The saturation field of the spin-3/2 Heisenberg bond-alternating chain with biquadratic exchange

Each cell n ∈ ℤ has spins aₙ and bₙ of length 3/2 (ħ = 1), and

H = H₀ − h Sᶻ_total, with H₀ = Σₙ [aₙ·bₙ + 0.25 bₙ·aₙ₊₁ − 0.5 (aₙ·bₙ)² − 0.125 (bₙ·aₙ₊₁)²].

Bracket h_sat, the least h at which the polarized state is a ground state.

Bounds, and their ratios to the one-magnon threshold h₁, are rounded outwards (lower ones down, upper ones up). Those ratios and the excesses come from the printed numbers.

The polarized state has ⟨H₀⟩ = 9/4 + 0.25 × 9/4 − 0.5 × 81/16 − 0.125 × 81/16 = −45/128 per cell. A magnon (one spin lowered by a step) of momentum k costs an eigenvalue of h + T, where the Hermitian matrix T has

T_aa = −0.46875, T_bb = −0.46875, T_ab = 0.375 + 0.09375 e^(−ik).

With u = cos k, det(h + T) = h² − 0.9375h − (9/128)u + 9/128. This is h(h − 0.9375) at k = 0 and (h − 0.75)(h − 0.1875) at k = π. Over all k, the largest root in h occurs at k = 0. Below it a magnon lowers the energy, so h_sat ≥ h₁ = 0.9375, where det(h + T) = −(9/128)(u − 1).

N magnons that change H₀ by E prove h_sat ≥ −E/N. A site named twice is lowered twice. On Bloch sums of the magnon pairs a₁a₁, a₁b₁, b₁b₁ and b₁a₂ with momentum 0, H₀ changes by [[−2.8125, 1.25√3, −1.875, 0.3125√3], [1.25√3, −2.6875, 1.25√3, 0], [−1.875, 1.25√3, −2.8125, 0.3125√3], [0.3125√3, 0, 0.3125√3, −1.375]], with lowest level at most −6.9774, so h_sat ≥ 3.4887, above h₁. Each row below limits the span from the first magnon to the last, in sites ordered a₁, b₁, a₂, …, which cramps the larger N.

N | greatest span | states | momentum | mean span | h_sat ≥ | above h₁?
2 | 48 | 98 | 0 | 0.3 | 3.4902 | yes
3 | 24 | 650 | 0 | 0.5 | 3.9165 | yes
4 | 12 | 908 | 0 | 4.4 | 3.4872 | yes
5 | 8 | 956 | 0 | 3.6 | 3.7443 | yes
6 | 6 | 784 | 0 | 4.4 | 3.8951 | yes

The three magnons favour a₁a₁a₁ (26%), b₁b₁b₁ (26%) and a₁a₁b₁ (22%), with the rest spread over other configurations.

From above, H is the sum of the translates of

K = a₁·b₁ + (1/4) b₁·a₂ − (1/2) (a₁·b₁)² − (1/8) (b₁·a₂)² − h[(1/2) (aᶻ₁ + aᶻ₂) + bᶻ₁],

whose polarized state lies below all its states with 1, 2, 3 and 4 magnons beyond h ≈ 1.165, 4.612, 5.4914 and 4.395 respectively (no larger number needs more than the highest of these), so h_sat ≤ 5.492. Longer runs of sites, and added terms that cancel between translates, give these upper bounds:

best cluster tried of each length | equal shares | best terms added | excess over 3.9165 | time
a₁b₁a₂ | 5.492 | 4.039 | 3.1% | 0.1 s
a₁…b₂ | 4.180 | 3.937 | 0.52% | 0.4 s
a₁…a₃ | 4.987 | 3.9184 | 0.049% | 2 s

So 3.9165 ≤ h_sat ≤ 3.9184, which is 4.1 to 4.2 times h₁. The lower bound comes from the row with N = 3 and greatest span 24, and the upper from the row a₁…a₃, by separate certificates that are not printed.

With coupling g on (bₙ·aₙ₊₁)², and 2, 3 and 4 magnons kept within spans of only 32, 16 and 10 sites, which can understate or hide their binding:

g | h₁ | reached at | from 2 to 4 magnons | best upper bound on a₁…a₃
−0.0625 | 1.21875 | k = 0 | 3.8981 (N = 3) | 3.8991
−0.1875 | 0.75 | k = π | 3.9503 (N = 3) | 3.9531
−0.25 | 0.75 | k = π | 3.9993 (N = 3) | 4.0029
−0.375 | 0.75 | k = π | 4.1404 (N = 3) | 4.1450
−0.5 | 0.75 | k = π | 4.3318 (N = 3) | 4.3369